21 free fermions in an octomino

· · A ·
B C D ·
E F G H

A to H are unit squares. Spinless fermions fill the lowest 21 levels λₙ of the continuum −∇² in their union, which has hard walls. Bound each level and the total energy. Which level is sin πx sin πy?

Bounds are rounded outwards (lower ones down, upper ones up). Gaps and percentages come from the printed bounds.

With area 8, the Li–Yau bound on the sum is 2π×21²/8 ≥ 346.3. Cutting the region into rectangles, and freeing each side that isn't entirely wall, lowers every level. A rectangle's levels are π² times the sum of (half-waves/length)² along x and y:

piece | size | hard on | levels/π²
A | 1×1 | left, right, top | 1 + (1/2)² = 5/4; 1 + (3/2)² = 13/4; too high: 2² + (1/2)² = 17/4
BCEF | 2×2 | left, bottom, top | (1/4)² + (1/2)² = 5/16; (3/4)² + (1/2)² = 13/16; (1/4)² + 1 = 17/16; (3/4)² + 1 = 25/16; (5/4)² + (1/2)² = 29/16; (1/4)² + (3/2)² = 37/16; (5/4)² + 1 = 41/16; (3/4)² + (3/2)² = 45/16; (7/4)² + (1/2)² = 53/16; (5/4)² + (3/2)² = 61/16; too high: (1/4)² + 2² = 65/16
DG | 1×2 | bottom | 0 + (1/4)² = 1/16; 0 + (3/4)² = 9/16; 1 + (1/4)² = 17/16; 0 + (5/4)² = 25/16; 1 + (3/4)² = 25/16; 1 + (5/4)² = 41/16; 0 + (7/4)² = 49/16; too high: 1 + (7/4)² = 65/16
H | 1×1 | right, bottom, top | (1/2)² + 1 = 5/4; (3/2)² + 1 = 13/4; too high: (1/2)² + 2² = 17/4

Hard partitions raise every level:

piece | size | levels/π²
A, H | 1×1 | 1 + 1 = 2; 1 + 2² = 5; 2² + 1 = 5; too high: 2² + 2² = 8
BCDEFG | 3×2 | (1/3)² + (1/2)² = 13/36; (2/3)² + (1/2)² = 25/36; (1/3)² + 1 = 10/9; 1 + (1/2)² = 5/4; (2/3)² + 1 = 13/9; 1 + 1 = 2; (4/3)² + (1/2)² = 73/36; (1/3)² + (3/2)² = 85/36; (2/3)² + (3/2)² = 97/36; (4/3)² + 1 = 25/9; (5/3)² + (1/2)² = 109/36; 1 + (3/2)² = 13/4; (5/3)² + 1 = 34/9; (4/3)² + (3/2)² = 145/36; (1/3)² + 2² = 37/9; 2² + (1/2)² = 17/4; (2/3)² + 2² = 40/9; 1 + 2² = 5; 2² + 1 = 5; too high: (5/3)² + (3/2)² = 181/36

Crouzeix–Raviart levels μₙ on triangles of diameter at most h give 1/λₙ ≤ 1/μₙ + (0.1893h)² (Liu). This proves λ₂₄ ≥ 48.4, which lets the Lehmann–Goerisch method turn 23 piecewise polynomial Ritz functions into lower bounds. Level by level, there are four lower bounds and two upper ones:

n | ≥ cut | ≥ enclosing 4×3 box | ≥ Liu | ≥ Lehmann | ≤ Ritz | ≤ partitioned
1 | 0.61 | 1.71 | 3.40 | 3.4142 | 3.4143 | 3.57
2 | 3.08 | 3.56 | 6.31 | 6.3478 | 6.3479 | 6.86
3 | 5.55 | 5.00 | 9.75 | 9.8350 | 9.8351 | 10.97
4 | 8.01 | 6.64 | 10.93 | 11.0053 | 11.0054 | 12.34
5 | 10.48 | 6.85 | 12.17 | 12.2465 | 12.2466 | 14.26
6 | 10.48 | 9.93 | 14.79 | 14.8829 | 14.8830 | 19.74
7 | 12.33 | 10.48 | 15.67 | 15.7685 | 15.7686 | 19.74
8 | 12.33 | 10.96 | 19.60 | 19.7392 | 19.7393 | 19.74
9 | 15.42 | 12.33 | 19.65 | 19.8332 | 19.8334 | 20.02
10 | 15.42 | 14.25 | 22.40 | 22.6673 | 22.6675 | 23.31
11 | 15.42 | 15.42 | 24.86 | 25.1362 | 25.1364 | 26.60
12 | 17.88 | 16.51 | 25.41 | 25.6623 | 25.6625 | 27.42
13 | 22.82 | 18.16 | 27.88 | 28.2567 | 28.2570 | 29.89
14 | 25.29 | 19.73 | 29.74 | 30.0997 | 30.1002 | 32.08
15 | 25.29 | 19.80 | 32.67 | 33.0957 | 33.0966 | 37.29
16 | 27.75 | 20.01 | 34.15 | 34.6714 | 34.6726 | 39.76
17 | 30.22 | 23.09 | 36.20 | 36.8463 | 36.8483 | 40.58
18 | 32.07 | 23.30 | 38.11 | 38.7700 | 38.7733 | 41.95
19 | 32.07 | 25.29 | 40.18 | 40.9585 | 40.9622 | 43.87
20 | 32.69 | 26.59 | 41.50 | 42.2788 | 42.2853 | 49.35
21 | 37.62 | 27.41 | 42.68 | 43.4435 | 43.4553 | 49.35

Below, bracketing sums the cut and partitioned columns, and the finer Liu row and the last row sum theirs. The other rows are separate runs. Rows with a polynomial degree use Lehmann–Goerisch and Ritz, on meshes that are plain or graded towards the re-entrant corners. Liu's totals are compared with the last upper bound.

method | size | total ≥ | total ≤ | gap/upper | time
bracketing | 4 and 3 pieces | 392 | 569 | 31% | –
Liu, h = 0.35 | 356 edges | 426.8 | – | 17% | 90 ms
Liu, h = 0.088 | 6032 edges | 508.0 | – | 1.4% | 1.1 s
degree 2 | 101 functions | no bound, as Ritz value 23 is 49.97 | 550.4 | – | 7 ms
degree 3 | 247 functions | 495 | 519 | 4.6% | 30 ms
degree 3, graded | 451 functions | 502 | 518 | 3.1% | 40 ms
degree 5, graded | 1891 functions | 514.959 | 514.991 | 0.0062% | 0.1 s

The function sin πx sin πy vanishes on every grid line, so 2π² = 19.739… is an exact level. Only the enclosure of λ₈ contains it, so it is that level, and simple. It has 8 nodal domains, which is all that Courant's theorem allows.